Ten s and d bosons between the U(5), O(6) and SU(3) limits: the lowest L = 0 level

In the interacting boson model of a nucleus, ten bosons occupy one s and five d states. With n_d the number of d bosons, d̃_m = (−1)^m d_(−m) and T_k = [d† × d̃] coupled to rank k,
H = 80 n_d − Q·Q + 2 T₃·T₃, Q = d†s + s†d̃ − 0.6 (√7/2) T₂,
in units of the quadrupole strength. Bound E, the lowest energy with angular momentum L = 0.

After allowing for any numerical error, bounds are rounded outwards (lower ones down, upper ones up), and gaps come from the printed numbers. In the pair matrices, diagonal elements are rounded down, and the others away from zero.

Q = 0.4 Q′ + 0.6 Q″ mixes generators of O(6) and SU(3), so Q·Q = 0.4 Q′·Q′ + 0.6 Q″·Q″ − 0.42 T₂·T₂. In the labels σ of O(6) and τ of O(5), Q′·Q′ = σ(σ + 4) − τ(τ + 3), while Q″·Q″ = C/2 − 3L(L + 1)/8 with the SU(3) Casimir C = λ² + μ² + λμ + 3λ + 3μ, and T₂·T₂ = [4n_d(n_d + 5) − 4τ(τ + 3) + L(L + 1)]/14. Also T₃·T₃ = τ(τ + 3)/2 − L(L + 1)/10. So at L = 0, H = f − 0.4 σ(σ + 4) − 0.3 C, with f = 80.6 n_d + 0.12 n_d² + 1.28 τ(τ + 3), and E is at least the sum of the parts' minima. This L allows τ = 0, 3, 6, 9 with n_d = τ, τ + 2, …, and f is least at n_d = 0, τ = 0. With σ ≤ 10 and C ≤ 20·23 (at λ = 20, μ = 0), E ≥ 0 − 56 − 138 ≥ −194.00. The first two parts both conserve τ, and together are tridiagonal in n_d, since σ(σ + 4) = 10·14 − P†P with P = d̃·d̃ − s². At τ = 0 the diagonal is (−20, 132.08, 291.52, 458.32, 632.48, 814) and the off-diagonal −0.4·(√900, √1568, √1620, √1056, √260), with no eigenvalue below −20.95. Next, τ = 3 has none below 225.81, τ = 6 none below 505.46 and τ = 9 none below 817.36. So E ≥ −20.95 − 138 ≥ −158.95.

H is also a sum over 45 pairs, once one-body terms are shared among 9 partners. On the pair states (s², d²) of spin 0, (sd, d²) of spin 2 and d² of spin 4, the pair Hamiltonian, rounded so that its lowest eigenvalues can only fall, is [−1.1112, −4.4722; −4.4722, 11.1777], [6.4633, 2.245; 2.245, 21.5077] and 18.0777, with lowest eigenvalues ≥ −2.5665, 6.1354 and 18.0777. So E ≥ 45·(−2.5665) ≥ −115.50. Fixing ⟨L·L⟩ = 0 gives −75.41. That optimum is no state, since its unrounded moments give ⟨|d†s − s†d̃|²⟩ ≈ −0.45 and ⟨T₃·T₃⟩ ≈ −1.3.

Squares of one-body operators can't be negative, so they can be subtracted from H first, as can any multiple of L·L, which vanishes in this sector. The best choice, rounded, is O₁†·O₁ + 1.9249 L·L, with O₁ = −0.32 d†s + 2.367 s†d̃ + 0.304 (√7/2) T₂. The pair matrices become [−1.2249, −1.0848; −1.0848, 30.1056], [−1.2225, 1.0809; 1.0809, 29.2789] and −1.2614, with lowest eigenvalues ≥ −1.2625, −1.2608 and −1.2614. So E ≥ 45·(−1.2625) ≥ −56.82. Unrounded, the bound is −56.81. Reoptimized, it falls to −64.36 without the squares of rank 2, while any other one kind can be left out to these digits.

The lowest L = 0 states of the three symmetry limits, and diagonalization (203 states), give upper bounds. The relaxations' moments are uncertified.
source | bound on E | ⟨n_d⟩ | ⟨n_d²⟩ | ⟨Q·Q⟩ | ⟨T₃·T₃⟩
U(5) vibrator | ≤ −49.99 | 0 | 0 | 50.00 | 0
O(6) γ-soft rotor | ≤ 180.06 | 4.09 | 19.64 | 147.22 | 0.00
SU(3) rotor | ≤ 340.30 | 6.32 | 42.35 | 176.86 | 5.94
diagonalization | ≤ −56.74 | 0.10 | 0.21 | 64.84 | 0.003
with squares (30 ms) | ≥ −56.81 | 0.10 | 0.21 | 65.12 | 0.0002
pairs and L·L (20 ms) | ≥ −75.41 | 0.33 | 3.30 | 99.17 | −1.32
So −56.81 ≤ E ≤ −56.74, with the lower bound from the unrounded squares, which aren't printed. Relative to the quadrupole energy 64.84, the gaps are 212% for the separate Casimirs, 158% for the tridiagonal bound, 29% for pairs with ⟨L·L⟩ fixed and 0.11% with squares.

Two lower bounds and the upper bound, for even L up to 8:
L | tridiagonal | with squares | E ≤
0 | −158.95 | −56.81 | −56.74
2 | −80.07 | −45.21 | 10.12
4 | 2.97 | −18.05 | 81.44
6 | 90.12 | 24.72 | 157.35
8 | 181.37 | 84.34 | 237.87
E(2) − E(0) lies between 11.53 and 66.93, and the ratio [E(4) − E(0)]/[E(2) − E(0)] between 0.89 and 11.99.